How low can the energy of SO₃ go?

40 nonrelativistic electrons move in the continuum among 4 fixed point nuclei: one of charge 16 and three of charge 8. All Coulomb terms are included. E is the infimum of the ground-state energy, in hartrees, over all positions of the nuclei. Bound it by hand.

Final and intermediate bounds are rounded outwards (lower ones down, upper ones up) unless marked ≈, with the constant K rounded down. Gaps come from the printed bounds.

1. The united atom. Drop every repulsion, and give a nucleus of charge Z the share Z/40 of the kinetic energy. The Hamiltonian becomes an average of bare atoms of charge 40, whose shells fill as 2, 8, 18, 12:
E ≥ −800·(2 + 8/4 + 18/9 + 12/16) = −5400.

2. The nearest nucleus. The potential is linear in each nuclear charge, so at worst each is 0 or 16. By Baxter's inequality the whole potential energy is at least −Σ 33/dᵢ, where dᵢ is electron i's distance from the nearest nucleus. The kinetic energy at density ρ is at least K∫ρ^(5/3) (Lieb–Thirring), with K = 2.23 (Frank, Hundertmark, Jex and Nam), and Kρ^(5/3) − Wρ ≥ −cW₊^(5/2) with c = 0.4(0.6/K)^(3/2). Here c ≤ 0.0559. For W = 33/d − 33/0.3, ∫W₊^(5/2) ≤ 4·(5π²/4)·33^(5/2)·√0.3 ≤ 169100, so
E ≥ −0.0559·169100 − 40·33/0.3 ≥ −13853.

3. Teller's theorem. By Lieb and Oxford, Σ 1/rᵢⱼ averages at least the Hartree energy D less 1.68∫ρ^(4/3). Since 1.68ρ^(4/3) ≤ 0.22ρ^(5/3) + 0.84²ρ/0.22, that costs 0.84²·40/0.22 ≤ 128.3 and leaves K = 2.01, with c ≤ 0.0653. What remains is a Thomas–Fermi functional, in which atoms never bind, so each nucleus can be treated alone. The tangent to D at a cloud that screens Z/r to W = Z/(r(1 + ar)²) costs 0.4Z²a, and ∫W^(5/2) = (35π²/32)Z^(5/2)/√a.
S, with a = 2.3: 0.4·16²·2.3 + 0.0653·(35π²/32)·16^(5/2)/√2.3 ≤ 711.5
O, with a = 1.8: 0.4·8²·1.8 + 0.0653·(35π²/32)·8^(5/2)/√1.8 ≤ 141.2
So E ≥ −711.5 − 3·141.2 − 128.3 ≥ −1264.

4. Separate atoms as the trial state. For this bound, take the fillings 1s² 2p⁶ 2s² 3d⁶ and 1s² 2p⁶, which needn't be the atom's own. Average over determinants and drop exchange. By Newton's theorem each pair repels by at most ⟨1/r⟩ of its later member, so each subshell sees a point charge Z* and can be hydrogenic. Within a nodeless one there is a further factor 1 − C(4n, 2n)/16ⁿ, at most 5/8 for 1s, 0.73 for 2p and 0.78 for 3d. Some combination of hydrogenic 1s and 2s is orthogonal to the 1s already chosen, and serves as 2s with energy at most −Z*²/8.
S 1s²: Z* = 16 − 5/16 = 15.6875, energy −2·15.6875²/2 ≤ −246.0
S 2p⁶: Z* = 16 − 2 − 2.5·0.73 = 12.175, energy −6·12.175²/8 ≤ −111.1
S 2s²: Z* = 16 − 8 − 0.5 = 7.5, energy −2·7.5²/8 ≤ −14.0
S 3d⁶: Z* = 16 − 10 − 2.5·0.78 = 4.05, energy −6·4.05²/18 ≤ −5.4
O 1s²: Z* = 8 − 5/16 = 7.6875, energy −2·7.6875²/2 ≤ −59.09
O 2p⁶: Z* = 8 − 2 − 2.5·0.73 = 4.175, energy −6·4.175²/8 ≤ −13.07
Adding the atoms, E ≤ −376.5 − 3·72.16 ≤ −592.

Result: −1264 ≤ E ≤ −592. Relative to the trial state's total binding, 592, the gaps are 812% (united atom), 2240% (Baxter and Lieb–Thirring) and 114% (Teller). Step 1 isn't extensive: for 2 copies of SO₃ the united atom gives −3200·(2 + 8/4 + 18/9 + 32/16 + 20/25) = −28160, below step 2's −27706.